Contact forces on a line: energy bounds for AAB, ABB and AABB with masses 3 : 1

Particles on a continuous line, at zero total momentum, have H = Σpᵢ²/2mᵢ − Σgᵢⱼ δ(xᵢ − xⱼ), with ħ = 1, masses m_A = 3 and m_B = 1, and couplings g_AA = 0, g_AB = 2 and g_BB = 1. Like particles are bosons. Bound the bottom E of the spectrum of AAB, ABB and AABB, and test its stability.

Bounds given as decimals are rounded outwards (lower ones down, upper ones up), and decimal values of ε down. Percentages come from the printed numbers.

Pairs. If the kinetic energy is shared out as Σaᵢⱼpᵢⱼ², with pᵢⱼ conjugate to xᵢ − xⱼ, each attractive pair contributes at least −g²/4a. With μ the reduced mass, the naive a = 1/[2μ(N − 1)], for N particles, drops the pairs' overall motion, and Hall and Post's a = (mᵢ + mⱼ)/(2μΣm) does not. Their optimized version also mixes spectators' momenta into each pᵢⱼ (particles are numbered alphabetically). Percentages are gaps to the best upper bound, relative to its size.
For AAB, the attractive pairs AB get a = 1/3 and E ≥ 2 × (−3) = −6 (79%), or a = 8/21 and E ≥ 2 × (−21/8) = −21/4 (56%). With p₁₃ = (p₁ − p₃)/2 − (3/62)p₂, the shares can be a = 0.5536, rounded down, and E ≥ −3.613 (7.6%).
For ABB, the attractive pairs AB and BB get a = (1/3, 1/2) and E ≥ 2 × (−3) − 1/2 = −13/2 (63%), or a = (8/15, 2/5) and E ≥ 2 × (−15/8) − 5/8 = −35/8 (9.4%). With p₁₂ = (p₁ − p₂)/2 + (3/11)p₃ and p₂₃ = (p₂ − p₃)/2, the shares can be a = (0.55326, 0.33927), rounded down, and E ≥ −4.352 (8.8%).
For AABB, the attractive pairs AB and BB get a = (2/9, 1/3) and E ≥ 4 × (−9/2) − 3/4 = −75/4 (108%), or a = (1/3, 1/4) and E ≥ 4 × (−3) − 1 = −13 (44%). With p₁₃ = (p₁ − p₃)/2 + (21/368)p₂ + (31/184)p₄ and p₃₄ = (p₃ − p₄)/2, the shares can be a = (0.42216, 0.24540), rounded down, and E ≥ −10.494 (17%).

Orderings. Cut space into the orderings of the particles, and split each contact's g into shares y and y′ for the two orderings that meet there. In one ordering, give the particles numbers u that step up by y from left to right. Completing the squares |∂ᵢΨ + 2mᵢuᵢΨ|², with Σmu shifted to 0, absorbs those shares and leaves the energy ε = −2[Σmu² − (Σmu)²/Σm], so E ≥ min ε. One choice is y = g/2. Another is Barta's, 2mᵢuᵢ = −∂ᵢ ln ψ for ψ = exp(−Σκᵢⱼ|xᵢ − xⱼ|) with κ = μg, and then ε is ψ's local energy. Mirror images are counted together.
For AAB, κ = 0 (AA) and 3/2 (AB).
ordering | ε for y = g/2 | 2mu from ψ | its ε
AAB | −12/7 | −3/2, −3/2, 3 | −21/4
ABA | −12 | −3/2, 0, 3/2 | −3/4
Halving is limited by ABA, where u = (0, 1, 2) and E ≥ −2[13 − 7²/7] = −12 (257%). Barta's choice is limited by AAB, and gives E ≥ −21/4 (56%).
For ABB, κ = 3/2 (AB) and 1/2 (BB).
ordering | ε for y = g/2 | 2mu from ψ | its ε
ABB | −4 | −3, 1, 2 | −4
BAB | −4 | −2, 0, 2 | −4
The local energy is the same in every ordering, so ψ is the exact ground state.
For AABB, κ = 0 (AA), 3/2 (AB) and 1/2 (BB).
ordering | ε for y = g/2 | 2mu from ψ | its ε
AABB | −79/16 | −3, −3, 5/2, 7/2 | −49/4
ABAB | −19 | −3, −1/2, 0, 7/2 | −31/4
ABBA | −19 | −3, −1/2, 1/2, 3 | −13/4
BAAB | −4 | −7/2, 0, 0, 7/2 | −49/4
Halving is limited by ABAB, where u = (0, 1, 2, 3) and E ≥ −2[22 − 10²/8] = −19 (111%). Barta's choice is limited by AABB, and gives E ≥ −49/4 (36%).

Best shares. Maximizing min ε, with y + y′ ≥ g at each contact, is a convex problem, whose solution is rounded here. The last column compares its multipliers with the orderings' probabilities in the best one-term trial state, each rounded so that they add up to 1. For AAB:
ordering | y | ε | probability
AAB | 0, 1.45 | −3.605 | 0.726 / 0.609
ABA | 0.55, 0.55 | −3.630 | 0.274 / 0.391
So E ≥ −3.630, and with six decimals in y, E ≥ −3.612 (7.6%, 0.04 s).
For AABB:
ordering | y | ε | probability
AABB | 0, 1.48, 0.5 | −9.229 | 0.316 / 0.271
ABAB | 0.48, 0.52, 1.38 | −9.205 | 0.335 / 0.362
ABBA | 0.62, 0.5, 0.62 | −9.333 | 0.107 / 0.152
BAAB | 1.52, 0, 1.52 | −9.242 | 0.242 / 0.215
So E ≥ −9.333, and with six decimals in y, E ≥ −9.235 (2.5%, 0.02 s).

Upper bounds. The state exp(−Σ c × gap between neighbours) is continuous if each rate c depends only on the two groups that the gap separates, and an ordering then has weight Π1/c, as does its mirror image.
For AAB, ψ has c = 3/2 (A|AB) and 3 (B|AA), and the weighted mean of its ε gives E ≤ −3. Rates (2.1, 2.7) give −3.296, and a sum of six such terms gives −3.358 (0.2 s).
For AABB, ψ has c = 3 (A|ABB), 7/2 (B|AAB), 6 (AA|BB) and 7/2 (AB|AB), and the weighted mean of its ε gives E ≤ −8.493. Rates (3.8, 3.2, 5.6, 4.2) give −8.902, and a sum of six such terms gives −9.006 (3.1 s).

Result. The same method bounds the fragments, whose energies are the break-up thresholds. For AAB, −3.612 ≤ E ≤ −3.358. The thresholds obey E(AB) ≥ −3/2 and E(AA) ≥ 0, so AAB is stable by at least 1.8. For ABB, E = −4. The thresholds obey E(AB) ≥ −3/2 and E(BB) ≥ −1/4, so ABB is stable by at least 2.5. For AABB, −9.235 ≤ E ≤ −9.006. The thresholds obey E(ABB) ≥ −4.000, E(AAB) ≥ −3.612, E(AB) + E(AB) ≥ −3.000 and E(BB) + E(AA) ≥ −0.250, so AABB is stable by at least 5.0.